Bounds from concavity in the Hubbard model with exchange on the Shastry–Sutherland lattice at n = 1

Spin-½ electrons move on an infinite two-dimensional lattice with sites A, B, C and D in each cell. Each cell's bonds, with the far end's cell offset in brackets, are of two types:
  α (sides): A–B, A–C, B–D, C–D, B–A(1,0), D–C(1,0), C–A(0,1), D–B(0,1), with t = 1, J = −0.4
  β (dimers): A–D, B–C(1,−1), with t = 1.4, J = −0.78
Each site has five bonds.

  H = Σ_bonds [−t T_ij + J S_i·S_j] + Σ_sites U d_i,

with T_ij = Σ_σ (c†_iσ c_jσ + h.c.), n_i = n_i↑ + n_i↓, d_i = n_i↑ n_i↓ and S_i the spin at i. Here U = 3. There is n = 1 electron per site, and e is the ground-state energy per site. What do energy bounds at other values of U prove about w = ⟨∂H/∂U⟩ per site, in any ground state at U = 3?

Bounds on e and w are rounded outwards (lower ones down, upper ones up). Gaps come from the printed numbers.

Here w = ⟨d_i⟩, averaged over equivalent terms. The ground state at U = 3 is a trial state at any other U, so e(U) ≤ e(3) + (U − 3)w. A lower bound at a larger U therefore limits w from below, and one at a smaller U from above.

Lower bounds come from Anderson's argument. In a symmetry-averaged state equivalent terms have equal means, so one cell of H − μ Σ n_i has the same mean as any cluster operator h with the same total coefficient for each type of term. That mean is at least the lowest level of h over all particle numbers. All sites are equivalent. The coefficients are optimized on the sites A00 B00 C00 D00, and then on B01 C10 A11 B11 C11 D11 B12 C21, in 5 s a point. Sites are named by position, so B10 is site B of cell (1,0). Upper bounds are from mean-field states or strips in matrix-product states of bond dimension up to 64. The gap between the two is given relative to the energy that the upper bound gains over uncorrelated sites, filled at random so as to minimize just the on-site terms. These have energy 0.

At U = 3, with sites numbered from 1 as listed, the coefficients on four sites, at μ = 2.51, round to
  h = −8(T_12 + T_13 + T_24 + T_34)/4 − 2.8 T_14 − 3.2(S_1·S_2 + S_1·S_3 + S_2·S_4 + S_3·S_4)/4 − 1.56 S_1·S_4 + 8.42(d_1 + d_4)/2 + 3.58(d_2 + d_3)/2 − 7.68(n_1 + n_4)/2 − 2.36(n_2 + n_3)/2.
With 0, 1, 2, … electrons the lowest levels are about 0.00, −8.75, −15.79, −16.74, −16.898, −16.81, −14.88, −11.45, −8.08. The proved minimum gives e ≥ [−16.8976 + 2.51 × 4]/4 ≥ −1.715.

At U = 6, the coefficients on four sites, at μ = 3.43, round to
  h = −8(T_12 + T_13 + T_24 + T_34)/4 − 2.8 T_14 − 3.2(S_1·S_2 + S_1·S_3 + S_2·S_4 + S_3·S_4)/4 − 1.56 S_1·S_4 + 16.68(d_1 + d_4)/2 + 7.32(d_2 + d_3)/2 − 9.95(n_1 + n_4)/2 − 3.77(n_2 + n_3)/2.
The levels are about 0.00, −9.80, −17.03, −18.476, −18.497, −17.88, −15.10, −9.61, −3.44. The proved minimum gives e ≥ [−18.4967 + 3.43 × 4]/4 ≥ −1.195. A separate certificate, not shown, has less rounded coefficients, and its own minimum over all particle numbers gives −1.194.

The table's other lower bounds, including all those on 8 sites, come from separate certificates that are not shown. Unless stated otherwise, what follows uses the better lower bound in each row.
U | lower bound, 4 sites | lower bound, 8 sites | upper bound | gap
0 | −2.378 | −2.261 | – | –
0.75 | −2.200 | −2.073 | – | –
1.5 | −2.030 | −1.899 | −1.642 | 16%
2.25 | −1.868 | −1.735 | – | –
3 | −1.715 | −1.581 | −1.267 | 25%
4.5 | −1.435 | −1.300 | – | –
6 | −1.194 | −1.054 | −0.647 | 63%
9 | −0.829 | −0.656 | – | –
12 | −0.595 | −0.406 | – | –

The chords from U = 3 are:
  to 0: w ≤ (−1.267 + 2.261)/3 ≤ 0.332
  to 0.75: w ≤ (−1.267 + 2.073)/2.25 ≤ 0.359
  to 1.5: w ≤ (−1.267 + 1.899)/1.5 ≤ 0.422
  to 2.25: w ≤ (−1.267 + 1.735)/0.75 ≤ 0.624
  to 4.5: w ≥ (−1.300 + 1.267)/1.5 ≥ −0.022
  to 6: w ≥ (−1.054 + 1.267)/3 ≥ 0.071
  to 9: w ≥ (−0.656 + 1.267)/6 ≥ 0.101
  to 12: w ≥ (−0.406 + 1.267)/9 ≥ 0.095
So 0.101 ≤ w ≤ 0.332, from U = 9 and 0. The trial state has 0.250 (uncertified). With four sites the range is 0.074 to 0.371. The short chord to 4.5 is not the best, and over so small a step the gap 0.314 amounts to 0.21 in w.

At U = 1.5 the best chords go to 9 and 0: w ≥ (−0.656 + 1.642)/7.5 ≥ 0.131 and w ≤ (−1.642 + 2.261)/1.5 ≤ 0.413, against 0.250 in the trial state.
At U = 6 the best chords go to 12 and 0: w ≥ (−0.406 + 0.647)/6 ≥ 0.040 and w ≤ (−0.647 + 2.261)/6 ≤ 0.269, against 0.137 in the trial state.
These two ranges overlap, so they do not prove that w changes at all. Concavity also fills in the table: e(3.75) is at least the average of −1.581 and −1.300, so at least −1.441, and at most −1.267 + 0.75 × (0.332) ≤ −1.018.